Slicing a valley into transverse oscillators

(a) A particle in two dimensions has H = −∇² + V with V = 2x⁴ − x²/2 + (y − x)² (ħ²/2m = 1). E₀ is its lowest energy. Bound E₀ from below by solving for y at fixed x, and from above by a trial state.
(b) As in (a), with V = 2x⁴ − x² + (y − x)².
(c) As in (a), with V = 2x⁴ − 4x² + (y − x)².

Bounds are rounded outwards (lower ones down, upper ones up). Gaps and percentages come from the rounded numbers as printed.

(a) At fixed x the y oscillator has energy at least 1. So E₀ is at least the lowest level of a particle on the line, for which now V = 2x⁴ − x²/2 + 1. Its ground state is even, so work on x > 0. For real W(x), integrating ‖ψ′ + Wψ‖² by parts gives H = A†A + U, with A = d/dx + W and U = V + W′ − W² (W(0) = 0 leaves no boundary term). As A†A ≥ 0, E₀ ≥ inf U, and a number lies under U if the difference can be written with no negative term.

With W = ax, U = 2x⁴ − (a² + 1/2)x² + a + 1, and inf U is largest near a = 1.13. For W = x,
  W′ = 1 and W² = x²
  U = 2x⁴ − 3x²/2 + 2
  U − 55/32 = 2x⁴ − 3x²/2 + 9/32 = 2(x² − 3/8)² ≥ 0
so E₀ ≥ 55/32 > 1.71.

With W = bx² + ax, U = (2 − b²)x⁴ − 2abx³ − (a² + 1/2)x² + 2bx + a + 1, and inf U is largest near a = 1.03 and b = 0.554. For W = x²/2 + x,
  W′ = x + 1 and W² = x⁴/4 + x³ + x²
  U = 7x⁴/4 − x³ − 3x²/2 + x + 2
  U − 2 = 7x⁴/4 − x³ − 3x²/2 + x = x(x − 2/3)²(7x/4 + 1/3) + x(x − 11/12)² + 5x/432 ≥ 0
so E₀ ≥ 2.

Upper bound, in the plane. Under ψ², let x and y − κx be independent Gaussians with variances α and β, and means 0. The Gaussian has ⟨H⟩ = 1/(4α) + 1/(4β) + κ²/(4β) + 6α² − α/2 + β + α(1 − κ)², and α = 7/24, β = 1/2 and κ = 1/3 give E₀ ≤ 6/7 + 1/2 + 1/18 + 35/96 + 1/2 + 7/54 = 14557/6048 < 2.41.

So 2.00 ≤ E₀ ≤ 2.41, a gap of 17% of the zero-point energy (2.40). Numerically (uncertified) E₀ ≈ 2.372. On the same scale the lower bounds 1.71 and 2.00 miss it by 28% and 16%, and the upper by 1.6%. The problem on the line has its level near 2.188, so slicing causes 49% of the best lower bound's miss.

(b) At fixed x the y oscillator has energy at least 1. So E₀ is at least the lowest level of a particle on the line, for which now V = 2x⁴ − x² + 1.

With W = ax, U = 2x⁴ − (a² + 1)x² + a + 1, and inf U is largest near a = 0.999. For W = x,
  W′ = 1 and W² = x²
  U = 2x⁴ − 2x² + 2
  U − 3/2 = 2x⁴ − 2x² + 1/2 = 2(x² − 1/2)² ≥ 0
so E₀ ≥ 3/2 = 1.5.

With W = bx² + ax, U = (2 − b²)x⁴ − 2abx³ − (a² + 1)x² + 2bx + a + 1, and inf U is largest near a = 0.853 and b = 0.617. For W = 4x²/5 + 4x/5,
  W′ = 8x/5 + 4/5 and W² = 16x⁴/25 + 32x³/25 + 16x²/25
  U = 34x⁴/25 − 32x³/25 − 41x²/25 + 8x/5 + 9/5
  U − 9/5 = 34x⁴/25 − 32x³/25 − 41x²/25 + 8x/5 = x(x − 1)²(34x/25 + 27/20) + (9/100)x(x − 5/3)² ≥ 0
so E₀ ≥ 9/5 = 1.8.

Upper bound, in the plane. The Gaussian has ⟨H⟩ = 1/(4α) + 1/(4β) + κ²/(4β) + 6α² − α + β + α(1 − κ)², and α = 3/10, β = 3/5 and κ = 2/5 give E₀ ≤ 5/6 + 5/12 + 1/15 + 6/25 + 3/5 + 27/250 = 3397/1500 < 2.265.

So 1.800 ≤ E₀ ≤ 2.265, a gap of 20% of the zero-point energy (2.35). Numerically (uncertified) E₀ ≈ 2.2210. On the same scale the lower bounds 1.500 and 1.800 miss it by 31% and 18%, and the upper by 1.9%. The problem on the line has its level near 2.0296, so slicing causes 45% of the best lower bound's miss.

(c) At fixed x the y oscillator has energy at least 1. So E₀ is at least the lowest level of a particle on the line, for which now V = 2x⁴ − 4x² + 1.

With W = ax², U = (2 − a²)x⁴ − 4x² + 2ax + 1, and inf U is largest near a = 0.780. For W = 2x²/3,
  W′ = 4x/3 and W² = 4x⁴/9
  U = 14x⁴/9 − 4x² + 4x/3 + 1
  U + 1/5 = 14x⁴/9 − 4x² + 4x/3 + 6/5 = (x − 1)²(14x²/9 + 28x/9 + 1/9) + (5/9)(x − 7/5)² ≥ 0
so E₀ ≥ −1/5 = −0.2.

With W = bx² + ax, U = (2 − b²)x⁴ − 2abx³ − (a² + 4)x² + 2bx + a + 1, and inf U is largest near a = −0.544 and b = 1.28. For W = 7x²/5 − 3x/5,
  W′ = 14x/5 − 3/5 and W² = 49x⁴/25 − 42x³/25 + 9x²/25
  U = x⁴/25 + 42x³/25 − 109x²/25 + 14x/5 + 2/5
  U − 2/5 = x⁴/25 + 42x³/25 − 109x²/25 + 14x/5 = (1/25)x²(x − 1)² + (44/25)x(x − 5/4)² + x/20 ≥ 0
so E₀ ≥ 2/5 = 0.4.

Upper bound, in the plane. The Gaussian has ⟨H⟩ = 1/(4α) + 1/(4β) + κ²/(4β) + 6α² − 4α + β + α(1 − κ)², and α = 2/5, β = 3/5 and κ = 2/5 give E₀ ≤ 5/8 + 5/12 + 1/15 − 16/25 + 3/5 + 18/125 = 3637/3000 < 1.22.

So 0.40 ≤ E₀ ≤ 1.22, a gap of 27% of the zero-point energy (2.99). Numerically (uncertified) E₀ ≈ 0.987. On the same scale the lower bounds −0.20 and 0.40 miss it by 40% and 20%, and the upper by 7.8%. The problem on the line has its level near 0.739, so slicing causes 42% of the best lower bound's miss.